A lower bound from overlapping impurity models for an acyclic C₁₄H₁₆ non-Kekulé diradical in the Hubbard model

The molecule is C₁₄H₁₆, with the SMILES [CH2]C(=C)C=CC([CH2])=CC(=C)C=CC=C. Its 14 carbons, numbered in that order, have one π orbital each, and the 13 bonds are 1–2–3, 4–5–6–7, 8–9–10, 11–12–13–14, 2–4, 6–8 and 9–11. The Hamiltonian is H = −t Σ hᵢⱼ + U Σ nᵢ↑nᵢ↓, where hᵢⱼ = Σσ (c†ᵢσ cⱼσ + h.c.) hops along a bond. Here t = 1 and U = 3, so energies are in units of t.

We bound E₀, the lowest energy of this finite lattice model with 14 π electrons, by writing H as small impurity models plus free electrons.

Bounds are rounded outwards (lower ones down, upper ones up, after a tiny safety margin that can shift even round values). Gaps and their percentages come from the printed numbers.

The Hückel levels are ±2.125, ±1.885, ±1.618, ±1.309, ±0.618, ±0.467 and 0 (twice), so 14 free electrons leave an open shell, with two in the two orbitals at 0. The best determinant found, which breaks spin symmetry with |n↑ − n↓| up to 0.82, gives −7.585 and a matrix-product state of bond dimension 320 gives E₀ ≤ −8.770. The difference, 1.185, serves as the correlation energy.

Let P be the spin-summed density matrix of free electrons at a temperature τ. For τ = 0.7, the best of seven tried for single atoms, the chemical potential is 0.00 and the occupations, each rounded from its full value, are 1.91, 1.87, 1.82, 1.73, 1.41, 1.32, 1.00 (×2), 0.68, 0.59, 0.27, 0.18, 0.13 and 0.09. In P, atom i is tied to just one other orbital, its bath fᵢ ∝ Σ Pᵢⱼcⱼ over j ≠ i. Since 3n↑n↓ = 1.5(n − 1)² + 1.5(n − 1), we take from H, for each atom, the two-orbital piece 1.5(nᵢ − 1)² − vΣσ(c†ᵢσfᵢσ + h.c.), with fᵢ normalized. What remains has no interaction, and the lowest energies of all the parts add up to a lower bound, although the fᵢ overlap. A piece's lowest energy is 0.75 − √(0.5625 + 4v²). Below, fᵢ is row i of 100P, rounded and without its smallest entries, for the first of the equivalent atoms; v is tuned; and the slack is the piece's mean in the symmetry-averaged trial state less its bound.

atoms | fᵢ ∝ | v | energy ≥ | slack
1, 3 | 49c₂ − 6c₅ | 0.34 | −0.2624 | 0.112
2 | 49c₁ + 49c₃ + 44c₄ − 4c₆ | 0.86 | −1.1265 | 0.114
4 | 51c₅ + 44c₂ − 6c₇ − 5c₈ | 0.52 | −0.5323 | 0.102
5 | 51c₄ + 44c₆ − 6c₁ − 6c₃ − 4c₉ | 0.55 | −0.5814 | 0.098
6 | 50c₇ + 45c₈ + 44c₅ − 5c₁₀ − 4c₂ − 4c₁₁ | 0.79 | −0.9990 | 0.115
7 | 50c₆ − 6c₄ − 5c₉ | 0.33 | −0.2491 | 0.101
8 | 45c₆ + 45c₉ − 5c₄ − 5c₁₂ | 0.46 | −0.4370 | 0.163
9 | 50c₁₀ + 45c₈ + 44c₁₁ − 5c₇ − 5c₁₃ − 4c₅ | 0.81 | −1.0352 | 0.120
10 | 50c₉ − 6c₁₂ − 5c₆ | 0.33 | −0.2491 | 0.100
11 | 50c₁₂ + 44c₉ − 7c₁₄ − 4c₆ | 0.5 | −0.5001 | 0.103
12 | 50c₁₁ + 49c₁₃ − 6c₁₀ − 5c₈ | 0.54 | −0.5649 | 0.106
13 | 55c₁₄ + 49c₁₂ − 5c₉ | 0.64 | −0.7336 | 0.082
14 | 55c₁₃ − 7c₁₁ | 0.4 | −0.3466 | 0.048

The 14 pieces add up to at least −7.8796. H's one-body matrix less theirs has eigenvalues e = ±0.6041, ±0.4144, ±0.2363, ±0.0882, ±0.0024, ±0.0008 and 0 (twice), and the remainder is Σ e(n − 1) over those orbitals. With 14 electrons Σ e(n − 1) is at least −2.693, so E₀ ≥ −2.693 − 7.8796 = −10.5726. The 14 pieces' slacks add up to 1.476, which is 82% of the 1.8026 between this and the upper bound.

With P unrounded, τ sets how far the baths reach. A piece can also be a bond with its baths (orthogonalized to it and each other), any one-body terms and tuned shares of U. Each bound is found and verified in about 0.2 s for atoms and 0.7 s for bonds, and gaps are shares of the correlation energy.

τ | neighbours' share of Σ Pᵢⱼ², i ≠ j | E₀ ≥ from 14 atoms | gap | E₀ ≥ from 13 bonds | gap
0.1 | 88% | −11.368 | 219% | −9.577 | 68%
0.2 | 91% | −11.129 | 199% | −9.553 | 66%
0.3 | 94% | −10.854 | 176% | −9.509 | 62%
0.5 | 97% | −10.589 | 154% | −9.368 | 50%
0.7 | 99% | −10.576 | 152% | −9.264 | 42%
1 | 99.6% | −10.667 | 160% | −9.223 | 38%
2 | >99.9% | −10.839 | 175% | −9.332 | 47%

At τ = 1, the 15 connected triples with their baths (up to six orbitals, 27 s) give E₀ ≥ −9.001, a gap of 19%. Without baths, the bounds and gaps are −16.045 (614%) for atoms, −13.354 (387%) for bonds, −10.801 (171%) for triples and −9.419 (55%) for connected sets of four. At best, −9.001 ≤ E₀ ≤ −8.770. At other U, the best of those temperatures give:

U | best determinant | E₀ ≤ | τ | E₀ ≥ from atoms | gap | τ | E₀ ≥ from bonds | gap
1 | −12.797 | −13.057 | 0.2 | −13.721 | 255% | 0.1 | −13.247 | 73%
2 | −9.827 | −10.652 | 0.5 | −12.023 | 166% | 0.7 | −11.013 | 44%
4 | −6.031 | −7.330 | 1 | −9.328 | 154% | 1 | −7.828 | 38%
8 | −3.191 | −4.209 | 2 | −5.931 | 169% | 2 | −4.618 | 40%